Bounds on the magnetization curve of the spin-1/2 Heisenberg antiferromagnet on the bilayer Cairo pentagonal lattice, J = (1, 1, 1, 1)

Spins 1/2 sit on the infinite bilayer Cairo pentagonal lattice. Its 2D cell has twelve sites (A1 to A4, B1 to B8), and B7(0,−1) is B7 shifted by (0,−1) cells. Each cell's 26 bonds form four symmetry classes:
class 1, J₁ = 1: A1–B1, A1–B2, A1–B3, A1–B7(0,−1), A2–B4, A2–B5(0,1), A2–B6, A2–B8(1,0), A3–B1(1,0), A3–B2, A3–B3(1,1), A3–B7, A4–B4, A4–B5(−1,0), A4–B6(0,−1), A4–B8 (in a layer, making separate nets)
class 2, J₂ = 1: B1–B7, B2–B3(1,0), B4–B5, B6–B8 (in a layer, making dimers)
class 3, J₃ = 1: A1–A4, A2–A3 (rungs, making dimers)
class 4, J₄ = 1: B1–B8, B2–B4, B3–B5(−1,0), B6–B7 (rungs, making dimers)
H = Σ J Sᵢ·Sⱼ − h Σ Sᶻᵢ counts each bond once, with ħ = 1. Bound the ground-state energy per site e at every h ≥ 0, and the field h* at which all spins become polarized.

Decimal bounds and ranges are rounded outwards (lower ends down, upper ends up), the cone's coefficient of sin²θ up and its highest h down. Gaps come from the rounded bounds.

Let c₁, c₂, c₃, c₄ be the mean of ⟨S·S⟩ over each class, and m that of ⟨Sᶻ⟩, which by site letter is m = (1/3)m(A) + (2/3)m(B). Then e = (4/3)c₁ + (1/3)c₂ + (1/6)c₃ + (1/3)c₄ − hm. A piece with total spin T has Tᶻ ≤ T, so any rising line under its levels, plotted against T, is an operator inequality in Tᶻ. Averaged over the piece's symmetry copies, it holds for these means in any state. S₁, S₂, … are a piece's spins as listed, and a sum of spins shares its letter with its quantum number.

The bond A1–B1 has levels −3/4, 1/4 at T = 0, 1, so c₁ ≥ max[−3/4, m(A) + m(B) − 3/4].
The bond B1–B7 likewise gives c₂ ≥ max[−3/4, 2m(B) − 3/4].
The bond A1–A4 likewise gives c₃ ≥ max[−3/4, 2m(A) − 3/4].
The bond B1–B8 likewise gives c₄ ≥ max[−3/4, 2m(B) − 3/4].
(a) On the four-arm star {A1, B1, B2, B3, B7(0,−1)}, K = S₂+S₃+S₄+S₅ and T = S₁+K give S₁·K = (1/2)T(T+1) − (1/2)K(K+1) − 3/8. Its lowest level for each T is −1, −3/2, 1 at T = 1/2, 3/2, 5/2, and Tᶻ averages to m(A) + 4m(B). So
  4c₁ ≥ max[−3/2, (5/2)m(A) + 10m(B) − 21/4].
(b) The four-arm star {B1, A1, B7, B8, A3(−1,0)} has the levels of (a), and Tᶻ averages to 2m(A) + 3m(B). So
  2c₁ + c₂ + c₄ ≥ max[−3/2, 5m(A) + (15/2)m(B) − 21/4].
(c) On the square {A1, B4, A4, B2} (opposite corners first), K = S₁+S₂, L = S₃+S₄ and T = K+L give K·L = (1/2)T(T+1) − (1/2)L(L+1) − (1/2)K(K+1). Its lowest level for each T is −2, −1, 1 at T = 0, 1, 2, and Tᶻ averages to 2m(A) + 2m(B). So
  2c₁ + c₃ + c₄ ≥ max[−2, 2m(A) + 2m(B) − 2, 4m(A) + 4m(B) − 3].

Minimizing e under these, with c₁ ≤ 1/4, c₂ ≤ 1/4, c₃ ≤ 1/4, c₄ ≤ 1/4, |m(A)| ≤ 1/2 and |m(B)| ≤ 1/2, gives a broken line:
h | optimal c₁, c₂, c₃, c₄ | optimal m(A), m(B) | e ≥
0 to 1 | −3/8, −3/8, −3/4, −3/8 | −1/8, 3/16 | −7/8 − (1/12)h
1 to 3 | −3/8, −3/8, −1/8, −3/8 | 3/16, 3/16 | −37/48 − (3/16)h
3 to 23/6 | −3/8, 0, −1/2, 0 | 0, 3/8 | −7/12 − (1/4)h
23/6 to 14/3 | −1/4, 1/20, −11/20, 1/20 | 1/10, 2/5 | −47/120 − (3/10)h
above 14/3 | 1/4, 1/4, 1/4, 1/4 | 1/2, 1/2 | 13/24 − (1/2)h
As e is concave in h, and its slope is at least −1/2, only the corners need proof, each by a positive combination of the inequalities:
  h = 0: e = (1/6)c₃ + (2/3)c₁ + (1/3)(2c₁ + c₂ + c₄) ≥ −1/8 − 1/4 − 1/2 = −7/8
  h = 1: e = (1/6)(c₂ − 2m(B)) + (2/3)c₁ + (1/6)(2c₁ + c₂ + c₄) + (1/6)(2c₁ + c₃ + c₄ − 2m(A) − 2m(B)) ≥ −1/8 − 1/4 − 1/4 − 1/3 = −23/24
  h = 3: e = (2/3)(c₁ − m(A) − m(B)) + (1/3)(c₂ − 2m(B)) + (1/6)(c₄ − 2m(B)) + (1/3)c₁ + (1/6)(2c₁ + c₃ + c₄ − 2m(A) − 2m(B)) ≥ −1/2 − 1/4 − 1/8 − 1/8 − 1/3 = −4/3
  h = 23/6: e = (23/27)(c₁ − m(A) − m(B)) + (1/3)(c₂ − 2m(B)) + (1/6)(c₄ − 2m(B)) + (1/54)(8c₁ − 5m(A) − 20m(B)) + (1/6)(2c₁ + c₃ + c₄ − 2m(A) − 2m(B)) ≥ −23/36 − 1/4 − 1/8 − 7/36 − 1/3 = −37/24
  h = 14/3: e = (28/27)(c₁ − m(A) − m(B)) + (1/3)(c₂ − 2m(B)) + (1/6)(c₃ − 2m(A)) + (1/3)(c₄ − 2m(B)) + (1/27)(8c₁ − 5m(A) − 20m(B)) ≥ −7/9 − 1/4 − 1/8 − 1/4 − 7/18 = −43/24

Trial states give upper bounds. In the cone state the spins have azimuth 0° at A1, 90° at A2, 270° at A3, 180° at A4, 225° at B1, 135° at B2, 135° at B3, 315° at B4, 135° at B5, 225° at B6, 45° at B7, 45° at B8, advancing by 180° and 180° per cell along the axes, and one polar angle θ. So e ≤ −0.444 sin²θ + (13/24) cos²θ − (1/2)h cos θ, which is least at cos θ ≈ 0.2536 h, up to 1.
State 1 has all spins up: c₁ = 1/4, c₂ = 1/4, c₃ = 1/4, c₄ = 1/4 and m = 1/2, so e ≤ 13/24 − (1/2)h.

The pieces are added one at a time below. Gaps are relative to 0.444, the size of the trial energy at h = 0. The last column is what the inequalities allow once e is at most the trial energy, before that is rounded.
h | e ≥ from bonds | with (a) | with (b) | with (c) | e ≤ | gap | m over its saturated value
0 | −1.625 | −1.125 | −0.875 | −0.875 | −0.444 (cone) | 97% | ≤ 0.58
1 | −1.625 | −1.125 | −1.000 | −0.959 | −0.507 (cone) | 102% | ≤ 0.71
2 | −1.625 | −1.250 | −1.188 | −1.146 | −0.697 (cone) | 101% | ≤ 0.83
3 | −1.625 | −1.375 | −1.375 | −1.334 | −1.014 (cone) | 72% | 0.09 to 0.94
4 | −1.625 | −1.625 | −1.625 | −1.592 | −1.458 (state 1) | 30% | 0.33 to 1.00

Above h = 14/3 the lower bound equals the polarized state's energy, so h* ≤ 14/3. The cone is lower than that state up to h = 3.942. Small tilts εu, with u = 2, −2, 2, −2, −1, −1, −1, 1, 1, 1, −1, 1 on A1, A2, A3, A4, B1, B2, B3, B4, B5, B6, B7, B8, do better. As Σ(uᵢ − uⱼ)² is 144, 0, 32 and 16 by class, they change a cell's energy by ε²/2 times hΣSᵢuᵢ² − ΣJSᵢSⱼ(uᵢ − uⱼ)² = 12h − 48, which is negative for h < 4. So 4.000 ≤ h* ≤ 4.667.